Ising model on the hexagonal diamond lattice, with J₁, J₁′, J₂′ and h

The infinite hexagonal diamond lattice has sites (1,0,−1), (0,0,0), (0,0,3), (1,0,4), repeated with periods (1,1,0), (−1,2,0) and (0,0,8), with metric R² = 8x² + 8xy + 8y² + z². Each site has a spin σ = ±1, and H = Σ J σᵢσⱼ − Σ h σᵢ, counting each pair once, with couplings labelled by symmetry class.

class | R² | example | pairs per site
1 | 9 | (1,0,−1) to (0,0,0), Δz = ±1 | 3/2
1′ | 9 | (0,0,0) to (0,0,3), Δz = ±3 | 1/2
2′ | 24 | (0,0,0) to (1,0,4), Δz = ±4 | 3

Bound the ground-state energy per site, E₀, for (J₁, J₁′, J₂′, h) = (3, 3, 1, 15), (−3, 2, −1, 1), (3, −1, −1, 3) and (3, 1, 1, 3).

With spatial averages M = ⟨σ⟩ and C = ⟨σᵢσⱼ⟩, the energy per site is E = (3/2)J₁C₁ + (1/2)J₁′C₁′ + 3J₂′C₂′ − hM. An inequality that holds in every state of a small cluster can be averaged over all the cluster's symmetry images. That makes it a linear constraint on these moments in any configuration, periodic or not. Below, a, b, c, … are the values on a cluster's sites, in order, and brackets give the classes of their pairs. Each step adds a constraint that the last optimum violates, and minimizes E again. The steps were picked from a wider search, with the final certificate known.

For (3, 3, 1, 15), E = −15M + (9/2)C₁ + (3/2)C₁′ + 3C₂′. Term by term, E ≥ −24 at the moments (M, C₁, C₁′, C₂′) = (1, −1, −1, −1).
On the pair a (1,0,−1), b (0,0,0) [in class 1], L₁ = ⟨(1−a)(1−b)⟩ = 1 − 2M + C₁ ≥ 0. It was −2 at the last optimum; now linear programming gives E ≥ −15 at (1, 1, −1, −1).
On (0,0,0), (1,0,4) [in class 2′], L₂ = ⟨(1−a)(1−b)⟩ = 1 − 2M + C₂′ ≥ 0. It was −2; now E ≥ −9 at (1, 1, −1, 1).
On (0,0,0), (0,0,3) [in class 1′], L₃ = ⟨(1−a)(1−b)⟩ = 1 − 2M + C₁′ ≥ 0. It was −2, but (0, −1, −1, −1) still reaches −9.
On the triangle a (1,0,−1), b (0,0,0), c (0,0,3) [ab in class 1; bc in 1′; ac in 2′], ⟨(a+b+c)²⟩ = 3 + 2C₁ + 2C₁′ + 2C₂′ ≥ 1, as the sum is odd, so L₄ = 1 + C₁ + C₁′ + C₂′ ≥ 0. It was −2; now E ≥ −8 at (1/3, −1/3, −1/3, −1/3).
The certificate is E + 8 = 4L₁ + (5/2)L₂ + L₃ + (1/2)L₄, in which no term is negative. From above, a search of periodic cells suggests σ = −1 only where z ≡ 0, 1 mod 6 (12-site cell). Per cell 12 of 18, 4 of 6 and 24 of 36 pairs are antiparallel, which matches the optimum, so E₀ = −8.
Relative to the ordering energy (a uniformly random configuration’s energy minus this one’s), 8, the gap went 200%, 88%, 13%, 13%, 0, and dropping one constraint reopens it to 88% (L₁), 50% (L₂), 13% (L₃) or 13% (L₄). For general couplings the multipliers are (6J₁ − J₁′ − 6J₂′ + h)/6 on L₁, (12J₂′ + h − 3J₁ − J₁′)/6 on L₂, (2J₁′ + h − 3J₁ − 6J₂′)/6 on L₃ and (3J₁ + J₁′ + 6J₂′ − h)/6 on L₄. Varying h alone, the proof holds for 9 ≤ h ≤ 18. Below 9 the structure is beaten by σ = −1 only where x − y ≡ 1 mod 3 (4-site cell), with moments (0, −1, 1, −1). Above 18 it is beaten by σ = +1 everywhere, with moments (1, 1, 1, 1).

For (−3, 2, −1, 1), E = −M − (9/2)C₁ + C₁′ − 3C₂′. With L₁ to L₄, E ≥ −17/2 at (0, 1, −1, 1).
On the sites of L₄, (b+c−a)² ≥ 1 gives L₅ = 1 − C₁ + C₁′ − C₂′ ≥ 0. It was −2; now E ≥ −15/2 at (1, 1, 1, 1).
The certificate is E + 15/2 = (1/2)L₃ + (1/2)L₅ + 4(1 − C₁) + (5/2)(1 − C₂′). Take σ = +1 everywhere. Per cell 0 of 6, 0 of 2 and 0 of 12 pairs are antiparallel, which matches the optimum, so E₀ = −15/2.
Relative to the ordering energy, 15/2, the gap went 13%, 0, and dropping one constraint reopens it to 13% (L₅). Dropping just L₃ costs nothing. As M = 1 − (1/2)L₃ + (1/2)L₅ − (1/2)(1 − C₁) − (1/2)(1 − C₂′), and M ≤ 1 always, any configuration within ε of E₀ has 1 − ε ≤ M ≤ 1.

For (3, −1, −1, 3), E = −3M + (9/2)C₁ − (1/2)C₁′ − 3C₂′. With L₁ to L₅, E ≥ −8 at (0, −1, 1, 1).
On the sites of L₄, (a+b−c)² ≥ 1 gives L₆ = 1 + C₁ − C₁′ − C₂′ ≥ 0. It was −2; now E ≥ −7 at (0, −1, −1, 1).
The certificate is E + 7 = (3/2)L₁ + (1/2)L₆ + (5/2)(1 + C₁) + (5/2)(1 − C₂′). Take σ = −1 only where z ≡ 1 mod 2 (4-site cell). Per cell 6 of 6, 2 of 2 and 0 of 12 pairs are antiparallel, which matches the optimum, so E₀ = −7.
Relative to the ordering energy, 7, the gap went 14%, 0, and dropping one constraint reopens it to 14% (L₆). Dropping just L₁ costs nothing. For general couplings the multipliers are h/2 on L₁, −J₁′/2 on L₆, (3J₁ + J₁′ − h)/2 on (1 + C₁) and (J₁′ − 6J₂′)/2 on (1 − C₂′). Varying h alone, the proof holds for 0 ≤ h ≤ 8. Above 8 the structure is beaten by σ = +1 everywhere, with moments (1, 1, 1, 1).

For (3, 1, 1, 3), E = −3M + (9/2)C₁ + (1/2)C₁′ + 3C₂′. With L₁ to L₆, E ≥ −7 at (0, −1, 1, −1).
The certificate is E + 7 = (3/2)L₁ + (1/2)L₄ + (5/2)(1 + C₁) + (5/2)(1 + C₂′). Take σ = −1 only where x − y ≡ 1 mod 3 (4-site cell). Per cell 6 of 6, 0 of 2 and 12 of 12 pairs are antiparallel, which matches the optimum, so E₀ = −7.
Relative to the ordering energy, 7, dropping one constraint reopens the gap to 14% (L₄). Dropping just L₁ costs nothing. As C₁′ = 1 + L₄ − (1 + C₁) − (1 + C₂′), and C₁′ ≤ 1 always, any configuration within ε of E₀ has 1 − (2/5)ε ≤ C₁′ ≤ 1.

The searches whose results were kept took 0.4 s.